A donor in a prolate valley and a magnetic field

The masses along x, y and z are 1, 1 and 5. In effective atomic units H = ½(p_x + A_x)² + ½(p_y + A_y)² + 0.1p_z² − 1/r, with A = 1.5(−y, x, 0) for a field B = 3. Enclose E, the second level with L_z = m = −1 and odd parity under z → −z, in the 3D continuum.

Bounds are rounded outwards (lower ones down, upper ones up). Gaps and percentages come from the printed numbers.

Without the attraction the spectrum starts at E₀ = 1.5, the lowest Landau level.

Lowering every inverse mass to 0.2 and dropping the harmonic term leaves a Coulomb level with n = 4, so E ≥ −1/(2·0.2·4²) − 1.5 ≥ −1.6563.

To prove E ≥ ε, show that H − ε has at most one negative eigenvalue. For a share t of the kinetic energy, write H − ε = [t(p² + λ²)/2 − 1/r] + W. The bracket is diagonal in the Sturmians, which are Coulomb functions with the common exponent λ and ⟨1/r⟩ = 1. Its entries are tλn − 1, with n = radial nodes + ℓ + 1, so only the first few are negative. W is a sum of squares ‖Xψ‖². Projecting each Xψ on a few Sturmians can only lower it, and leaves a finite matrix (Bazley–Fox).

Take t = 0.2, λ = 0.74 and ε = 0.8452, so that W = 0.4|p_x − ip_y − 1.5i(x − iy)|² + 0.225(x² + y²) + 0.00004 in this sector, where |X|² means X†X. Drop the last term, which is positive. Let c₁ to c₈ be ψ's coefficients on (nℓ) = 3d, 4d, 5d, 5g, 6d, 6g, 7d, 7g. The bracket is nonnegative on all others, and on these it gives
  −0.556c₁² − 0.408c₂² − 0.26c₃² − 0.26c₄² − 0.112c₅² − 0.112c₆² + 0.036c₇² + 0.036c₈².
Projected on n ≤ 5, the term in |p_x − ip_y − 1.5i(x − iy)|² adds
  44.07(c₁ − 1.388c₂ + 0.8135c₃ − 0.8039c₄ − 0.1923c₅ + 0.2678c₆ + 0.009835c₇ − 0.01216c₈)²
  + 62.61(c₂ − 1.784c₃ + 0.3736c₄ + 1.135c₅ − 0.8852c₆ − 0.2465c₇ + 0.3046c₈)².
The term in x² + y² adds
  13.33(c₁ − (√6/2)c₂ + (√21/7)c₃ − (5√14/28)c₄ − (√14/28)c₅ + (√35/28)c₆)²
  + 19.99(c₂ − (3√14/7)c₃ + (5√21/63)c₄ + (3√21/14)c₅ − 0.7476c₆ − (√21/21)c₇ + 0.2697c₈)²
  + 8.662(c₃ − (31√6/52)c₅ + (3√6/13)c₇)²
  + 10.03(c₄ − (7√10/26)c₆ + (2√55/65)c₈)²
  + 2.018(c₅ − (2/3)c₇)²
  + 6.460(c₆ − (√22/11)c₈)².
The sum has the diagonal 56.8, 187, 294, 55.6, 122, 77.6, 8.46, 9.00. Eliminating c₈ down to c₁ gives the pivots 9.00, 4.62, 3.89, 4.63, 1.23, 1.56, −2.44, 1.91. With only one negative pivot, E ≥ 0.8452.

Now every square is projected on n ≤ N + 1 and ℓ ≤ max ℓ + 1. The upper bound is Rayleigh–Ritz's on n ≤ N, with its own λ, and both are checked in interval arithmetic.
N | max ℓ | functions | λ | t | lower | upper | gap/binding | seconds, given λ
4 | 3 | 2 | 2.7 | 0.053 | 1.13 | 3.6 | 9.4 | 0.05
5 | 4 | 4 | 2.3 | 0.055 | 1.189 | 1.55 | 1.4 | 0.06
7 | 6 | 9 | 2.3 | 0.049 | 1.220 | 1.335 | 0.44 | 0.06
9 | 8 | 16 | 3 | 0.035 | 1.2311 | 1.270 | 0.15 | 0.06
12 | 11 | 30 | 3 | 0.035 | 1.2347 | 1.247 | 0.047 | 0.06
16 | 15 | 56 | 3 | 0.035 | 1.23576 | 1.2374 | 0.0062 | 0.07
22 | 19 | 108 | 4 | 0.024 | 1.235848 | 1.23604 | 7.3e-4 | 0.09
30 | 23 | 198 | 5 | 0.017 | 1.2358543 | 1.235875 | 7.8e-5 | 0.1
42 | 29 | 378 | 6 | 0.012 | 1.235854835 | 1.23585552 | 2.6e-6 | 0.3
57 | 37 | 684 | 6 | 0.012 | 1.2358548464 | 1.2358548543 | 3.0e-8 | 2
The binding energy obeys 0.2641451457 ≤ E₀ − E ≤ 0.2641451536, and relative gaps use its lower end. The earlier lower bounds fall short of the best upper one by 1090% (heaviest mass) and 148% (the worked projection).

At N = 30 and ε = 1.2358543, W = 0.4915|p_x − ip_y − 1.5i(x − iy)|² + 0.019125(x² + y²) + 0.0915p_z² + 0.0006457. Without the term in |p_x − ip_y − 1.5i(x − iy)|², the bound is 0.91; without x² + y², the bound is 1.210; without p_z², the bound is 0.83.

Keeping only the lowest angular momenta, at N = 30 and the same λ, with t searched afresh:
max ℓ | its weight in ψ at N = 57 (uncertified) | lower | upper
2 | 0.2871 | 1.05 | 2.9
4 | 0.4399 | 1.154 | 1.40
6 | 0.1883 | 1.217 | 1.300
8 | 0.0610 | 1.2335 | 1.262
10 | 0.0173 | 1.2351 | 1.246

The best Ritz function's moments (uncertified) are ⟨1/r⟩ ≈ 0.409, ⟨x² + y²⟩ ≈ 1.31, ⟨z²⟩ ≈ 7.95, ⟨p_x² + p_y²⟩ ≈ 3.06 and ⟨p_z²⟩ ≈ 1.43.

Other levels, bounded the same way:
sector | level | lower | upper | level − E ≥ | ≤
m = 0, even in z | 1 | −0.13583 | −0.13574 | −1.37169 | −1.37159
m = 0, odd in z | 1 | 0.75664 | 0.75666 | −0.47922 | −0.47919
m = −1, even in z | 1 | 0.61505 | 0.61506 | −0.62081 | −0.62079
m = −1, odd in z | 1 | 0.96435 | 0.96438 | −0.27151 | −0.27147

Varying B:
B | E₀ | binding at least | at most
0.9 | 0.45 | 0.19706 | 0.19707
2.1 | 1.05 | 0.24328 | 0.24329
3 | 1.5 | 0.26414 | 0.26415
4.2 | 2.1 | 0.28437 | 0.28438